Ground-state bootstrap of a loop of four Josephson junctions

Superconducting islands 1, 2 and 3 and the ground, 0, are joined by the junctions 1–0, 1–3, 2–0 (area 0.5) and 2–3. A junction of the default area, 1, has capacitance C and Josephson energy 4, in units of e²/2C. A further capacitance 0.5C joins 2–0. H = 4nᵀc⁻¹n + V, where c is the capacitance matrix in units of C, nⱼ = −i ∂/∂φⱼ counts Cooper pairs, with no cut-off, and
  V = −4 cos φ₁ − 2 cos φ₂ − 4 cos(φ₁ − φ₃) − 4 cos(φ₂ − φ₃).
Bound the ground energy E₀ on both sides.

Bounds, including derived ones, are rounded outwards (lower ones down, upper ones up). Gaps and growth factors come from the printed numbers.

Here c = [2, 0, −1; 0, 2, −1; −1, −1, 2], so the charging energy is 3n₁² + 2n₁n₂ + 4n₁n₃ + 3n₂² + 4n₂n₃ + 4n₃². The ground state is invariant under (φ₁, φ₂, φ₃) → (−φ₁, −φ₂, −φ₃). For an angle θ, write i[H, θ] = 2κm with [θ, m] = i, and V′ = i[m, V]. The stationarity of m sin tθ is the recursion 2κt⟨m cos tθ m⟩ = ⟨V′ sin tθ⟩ − ½κt³⟨cos tθ⟩. For instance, at t = 1:
  θ = φ₁: κ = 3, m = (3n₁ + n₂ + 2n₃)/3, V′ = (12 sin φ₁ + 2 sin φ₂ + 4 sin(φ₁ − φ₃) − 4 sin(φ₂ − φ₃))/3
    ⟨m cos θ m⟩ = (12 − 9⟨cos φ₁⟩ + 4⟨cos φ₃⟩ − 12⟨cos 2φ₁⟩ − 2⟨cos(φ₁ + φ₂)⟩ + 2⟨cos(φ₁ − φ₂)⟩ − 4⟨cos(2φ₁ − φ₃)⟩ + 4⟨cos(φ₁ + φ₂ − φ₃)⟩ − 4⟨cos(φ₁ − φ₂ + φ₃)⟩)/36
  θ = φ₁ − φ₃: κ = 3, m = (n₁ − n₂ − 2n₃)/3, V′ = (4 sin φ₁ − 2 sin φ₂ + 12 sin(φ₁ − φ₃) + 4 sin(φ₂ − φ₃))/3
    ⟨m cos θ m⟩ = (12 + 4⟨cos φ₃⟩ − 9⟨cos(φ₁ − φ₃)⟩ + 4⟨cos(φ₁ − φ₂)⟩ − 4⟨cos(2φ₁ − φ₃)⟩ + 2⟨cos(φ₁ + φ₂ − φ₃)⟩ − 2⟨cos(φ₁ − φ₂ − φ₃)⟩ − 12⟨cos(2φ₁ − 2φ₃)⟩ − 4⟨cos(φ₁ + φ₂ − 2φ₃)⟩)/36

For a real periodic F, H is the local energy ε = (H exp F)/exp F plus a positive form in the operators ∂ⱼ − ∂ⱼF. Take
  F = 0.6 cos φ₁ + 0.4 cos φ₂ + 0.6 cos(φ₁ − φ₃) + 0.6 cos(φ₂ − φ₃)
  ∂₁F = −0.6 sin φ₁ − 0.6 sin(φ₁ − φ₃)
  ∂₂F = −0.4 sin φ₂ − 0.6 sin(φ₂ − φ₃)
  ∂₃F = 0.6 sin(φ₁ − φ₃) + 0.6 sin(φ₂ − φ₃)
  ε = −1.86 − 2.2 cos φ₁ − 0.8 cos φ₂ − 0.6 cos φ₃ + 0.54 cos 2φ₁ + 0.24 cos(φ₁ + φ₂) − 2.2 cos(φ₁ − φ₃) − 0.6 cos(φ₁ − φ₂) + 0.24 cos 2φ₂ − 2.2 cos(φ₂ − φ₃) + 0.36 cos(2φ₁ − φ₃) − 0.6 cos(φ₁ + φ₂ − φ₃) + 0.36 cos(φ₁ − φ₂ + φ₃) + 0.24 cos(φ₁ − φ₂ − φ₃) + 0.24 cos(2φ₂ − φ₃) + 0.54 cos(2φ₁ − 2φ₃) + 0.36 cos(φ₁ + φ₂ − 2φ₃) + 0.54 cos(2φ₂ − 2φ₃)
A sum of squares proves ε ≥ −7.71, so E₀ ≥ −7.71.

At level L, an operator O combines products of up to L of V's exponentials, and of up to L − 1 with one nⱼ. Every state has ⟨O†O⟩ ≥ 0, and the ground state is stationary and has ⟨O†[H, O]⟩ ≥ 0 too. The least and greatest ⟨H⟩ that they allow bound E₀, by exactly checked semidefinite duals. The gap is from the lower bound to the best trial energy, relative to the energy gained from V, −E₀ ≈ 6.72.

L | operators | lower, from ⟨O†O⟩ alone | lower | upper | gap | seconds
1 | 12 | −7.67 | −7.44 | none | 0.11 | 0.1
2 | 62 | −6.809 | −6.752 | −3.62 | 0.0046 | 6

Trial states give E₀ ≤ −4.78 (a product state) and E₀ ≤ −6.721 (all |nⱼ| ≤ 9). With constraints left out at level 2:

restriction | lower | distance from the best trial energy grows by
no exponential multiplies an nⱼ | −6.93 | ×6.7
no product of two exponentials | −6.86 | ×4.5
no new operator uses φ₁ | −6.805 | ×2.7
no new operator uses φ₁ − φ₃ | −6.805 | ×2.7
no new operator uses φ₂ − φ₃ | −6.805 | ×2.7

The constraints bound other means too. The last two columns are uncertified.

mean of | certified at level 2, with ⟨H⟩ ≤ the trial energy | an optimum of ⟨O†O⟩ ≥ 0 at level 1 | product state
cos φ₁ | [0.708, 0.731] | 0.73 | 0.76
cos(φ₁ − φ₃) | [0.708, 0.731] | 0.73 | 0.53
cos φ₂ | [0.646, 0.677] | 0.70 | 0.71
cos(φ₂ − φ₃) | [0.708, 0.731] | 0.73 | 0.49
n₁² | [0.569, 0.616] | 0.42 | 0.45
n₁n₂ | [−0.013, 0.013] | 0 within 10⁻⁴ | 0 within 10⁻⁴
n₃² | [0.569, 0.616] | 0.42 | 0.33

O = −0.4 sin φ₁ − sin φ₂ + 0.4 sin(φ₁ − φ₃) − 0.4 sin(φ₂ − φ₃) has zero mean, ⟨O[H, O]⟩ ≤ 3.447 and ⟨O²⟩ ≥ 0.778, so E₁ − E₀ ≤ 4.431 (diagonalization gives 3.737). With a flux phase of π on junction 2–3 instead, level 2 and a trial state put E₀ in [−4.911, −4.891], higher by at least 1.81. Second-order perturbation theory gives −8.67, which is provably too low. The harmonic approximation min V + ½Σω, with min V ≈ −14 and ω ≈ 4.47, 5.66, 5.66, gives −6.105, which is provably too high.